Six strictly correlated electrons in a harmonic wire

On a continuous line, ρ is the density of oscillator levels of unit length, occupied by 2 in n = 0, 1 in n = 1, 2 in n = 2 and 1 in n = 3. Pairs at distance d repel with w = 1/d. V is the least mean repulsion of any plan, a joint distribution of the six positions with density ρ.

Bounds on the repulsion are rounded outwards (lower ones down, upper ones up). Gaps come from the printed numbers.

Let N(x) be the mean number to the left of x. For falling, convex w, Seidl's plan is optimal (Colombo, De Pascale and Di Marino): draw t uniformly from (0, 1), and put the electrons where N(x) = t, t + 1, t + 2, t + 3, t + 4 and t + 5. It keeps the count in every interval as steady as whole numbers allow. Here the electrons' territories meet at x = −1.50, −0.64, 0.00, 0.64 and 1.50.

To bound its energy, cut t into K equal slices. Since w is convex, a pair's mean repulsion in a slice is at least w at its mean distance (Jensen), and at most the chord of w there, drawn across all distances that the positions' ranges allow (w at the least, if they are unbounded). For K = 5, with the chords from unrounded positions:
t | ranges of the positions | mean positions | repulsion ≥ | ≤
0 to 0.2 | −∞ to −2.30, −1.50 to −1.34, −0.64 to −0.50, 0.00 to 0.12, 0.64 to 0.81, 1.50 to 1.67 | −2.59, −1.42, −0.57, 0.06, 0.72, 1.59 | 11.06 | 11.94
0.2 to 0.4 | −2.30 to −2.04, −1.34 to −1.16, −0.50 to −0.37, 0.12 to 0.24, 0.81 to 0.98, 1.67 to 1.84 | −2.161, −1.250, −0.431, 0.179, 0.892, 1.753 | 11.45 | 11.81
0.4 to 0.6 | −2.04 to −1.84, −1.16 to −0.98, −0.37 to −0.24, 0.24 to 0.37, 0.98 to 1.16, 1.84 to 2.04 | −1.935, −1.071, −0.302, 0.302, 1.071, 1.935 | 11.53 | 11.88
0.6 to 0.8 | −1.84 to −1.67, −0.98 to −0.81, −0.24 to −0.12, 0.37 to 0.50, 1.16 to 1.34, 2.04 to 2.30 | −1.753, −0.892, −0.179, 0.431, 1.250, 2.161 | 11.45 | 11.81
0.8 to 1 | −1.67 to −1.50, −0.81 to −0.64, −0.12 to 0.00, 0.50 to 0.64, 1.34 to 1.50, 2.30 to ∞ | −1.59, −0.72, −0.06, 0.57, 1.42, 2.59 | 11.06 | 11.94

Averaging over the slices, with the last upper bound standing for V in gap/V:
K | V ≥ | V ≤ | gap/V | time
1 | 11.2 | no bound | – | 0.03 s
2 | 11.2 | 15.2 | 35% | 0.04 s
5 | 11.310 | 11.876 | 5.0% | 0.1 s
20 | 11.327 | 11.375 | 0.42% | 0.3 s
100 | 11.3294 | 11.3333 | 0.034% | 2 s
500 | 11.32958 | 11.33002 | 0.0039% | 9 s

The dual certificate is the Kantorovich potential u, whose slope at x is the leftward force from the other electrons when one is at x. With u(−∞) = 0, uncertified and from unrounded positions:
x | ρ | N(x) | the others | u′ | u
−3 | 0.069 | 0.015 | −1.5, −0.6, 0.0, 0.7, 1.5 | 0.85 | 1.92
−2.5 | 0.36 | 0.109 | −1.4, −0.6, 0.1, 0.7, 1.6 | 1.42 | 2.48
−2 | 0.95 | 0.434 | −1.1, −0.3, 0.3, 1.0, 1.9 | 2.06 | 3.36
−1.5 | 1.2 | 1.005 | −3.2, −0.6, 0.0, 0.6, 1.5 | 1.79 | 4.43
−1 | 1.1 | 1.579 | −1.9, −0.3, 0.4, 1.1, 2.0 | 1.31 | 5.04
−0.5 | 1.4 | 2.198 | −2.3, −1.3, 0.1, 0.8, 1.7 | 1.69 | 5.87
0.5 | 1.4 | 3.802 | −1.7, −0.8, −0.1, 1.3, 2.3 | −1.69 | 5.87
1 | 1.1 | 4.421 | −2.0, −1.1, −0.4, 0.3, 1.9 | −1.31 | 5.04
1.5 | 1.2 | 4.995 | −1.5, −0.6, 0.0, 0.6, 3.2 | −1.79 | 4.43
2 | 0.95 | 5.566 | −1.9, −1.0, −0.3, 0.3, 1.1 | −2.06 | 3.36
2.5 | 0.36 | 5.891 | −1.6, −0.7, −0.1, 0.6, 1.4 | −1.42 | 2.48
3 | 0.069 | 5.985 | −1.5, −0.7, 0.0, 0.6, 1.5 | −0.85 | 1.92